48 particles with the Gaussian core exp(−2r²) in a periodic 2D cell

48 identical classical particles lie in a periodic cell of area 48, which is a 1 : 2 rectangle. They and their images interact by v(r) = exp(−2r²). Enclose e₀, the least value of the energy per particle e.

Bounds, including those on the frustration, are rounded outwards (lower ones down, upper ones up). Gaps come from the printed bounds.

The edges are 4.899, 9.798, and the wave exp(2πik·x) with indices (n₁ n₂) has k² = q/96, where q = 4n₁² + n₂². Take Ewald's split v = s + w with w = v and s = 0, as this Gaussian is wide, and let a hat denote the Fourier transform. Then e = b + ½ Σ s(r) + ½ Σ m ŵ(k). The first sum is over a particle's partners and images, averaged over particles, and the second over k ≠ 0, with m = |Σ exp(2πik·x)|²/2304. The constant is b = [ŵ(0) − w(0)]/2 = 0.285398. Both sums are nonnegative, so e₀ ≥ 0.2853.

A Bravais lattice fits if its reciprocal basis has integer indices with determinant ±48. The best found are:
basis | q | first three r (partners) | ½ Σ m ŵ | e, at most
(5 −1) (2 −10) | 101, 116 | 1.026 (2), 1.099 (2), 1.104 (2) | 0.01662 | 0.30202
(1 10) (5 2) | 104, 104 | 1.041 (4), 1.155 (2), 1.732 (2) | 0.01716 | 0.30256
(3 8) (3 −8) | 100, 100 | 1.021 (4), 1.225 (2), 1.633 (2) | 0.01936 | 0.30476
(2 9) (4 −6) | 97, 100 | 1.005 (2), 1.021 (2), 1.262 (2) | 0.02054 | 0.30594
None of 304 numerical descents beats the first.

Following Delsarte and Yudin, move a function g(x) = Σ g_k cos(2πk·x)/48 from the first sum to the second. Both stay nonnegative if g lies below s summed over images and g_k ≥ −ŵ(k), and the bound rises by [g₀ − g(0)]/2. Linear programs find g, and Taylor bounds on boxes prove the inequality. Gaps are relative to the 0.0166 between b and the upper bound. Unused waves have g_k = 0, so their ½ Σ m ŵ is dropped, which is listed for the best trial on the same scale. The relaxed (dual) optimum can give an unused wave an impossible m ≤ −0.002, and the first with k² < 5.5 is named.
q up to | waves | lower bound | gap | dropped | violated | seconds
32 | 50 | no gain | – | 100% | m(3 2) = −0.027 | 0.06
64 | 96 | no gain | – | 100% | m(0 11) = −0.017 | 0.07
104 | 170 | no gain | – | 47% | m(4 8) = −0.0029 | 0.3
212 | 342 | 0.30112 | 5.4% | under 0.1% | m(5 11) = −0.24 | 0.6
320 | 498 | 0.30145 | 3.4% | under 0.1% | m(9 1) = −0.064 | 3.3
481 | 750 | 0.30146 | 3.4% | under 0.1% | m(0 22) = −0.011 | 7.5
So 0.30146 ≤ e₀ ≤ 0.30202.

Some waves of the best certificate, with m averaged over those related by symmetry (uncertified; 0 means zero within the solvers' tolerance):
indices | number | q | k | ŵ | ŵ + g_k | m, relaxed | m, trial
(0 1) | 2 | 1 | 0.102 | 1.49 | 1.35 | 0 | 0
(0 2) | 2 | 4 | 0.204 | 1.28 | 1.15 | 0 | 0
(1 0) | 2 | 4 | 0.204 | 1.28 | 1.15 | 0 | 0
(4 5) | 4 | 89 | 0.963 | 0.0162 | 0.00274 | 0 | 0
(2 9) | 4 | 97 | 1.005 | 0.0107 | 0.00092 | 0 | 0
(0 10) | 2 | 100 | 1.021 | 0.00920 | 0.00041 | 0 | 0
(3 8) | 4 | 100 | 1.021 | 0.00920 | 0.00032 | 0 | 0
(4 6) | 4 | 100 | 1.021 | 0.00920 | 0.00040 | 0 | 0
(5 0) | 2 | 100 | 1.021 | 0.00920 | 0 | 0.0093 | 0
(5 1) | 4 | 101 | 1.026 | 0.00874 | 0 | 0.0052 | 0.50
(1 10) | 4 | 104 | 1.041 | 0.00749 | 0 | 0.32 | 0
(5 2) | 4 | 104 | 1.041 | 0.00749 | 0 | 0.0080 | 0
(5 3) | 4 | 109 | 1.066 | 0.00579 | 0 | 0.37 | 0
(4 7) | 4 | 113 | 1.085 | 0.00471 | 0 | 0.44 | 0
(2 10) | 4 | 116 | 1.099 | 0.00404 | 0 | 0.052 | 0.50
(5 4) | 4 | 116 | 1.099 | 0.00404 | 0 | 0.12 | 0
(3 9) | 4 | 117 | 1.104 | 0.00384 | 0 | 0.073 | 0.50
(0 11) | 2 | 121 | 1.123 | 0.00312 | 0 | 0.079 | 0
(1 11) | 4 | 125 | 1.141 | 0.00254 | 0 | 0.079 | 0
(5 5) | 4 | 125 | 1.141 | 0.00254 | 0.00019 | 0 | 0
(8 8) | 4 | 320 | 1.826 | 1.13×10⁻⁷ | 4.1×10⁻⁵ | 0 | 0.50
Over all waves, and from unrounded values, the trial's ½ Σ (ŵ + g_k) m is 13% of the gap, with 8% from (8 8), and its pairs' s − g is the rest.

The infinite triangular crystal has e = 0.301194. This cell provably frustrates it, by between 0.00026 and 0.00083 per particle.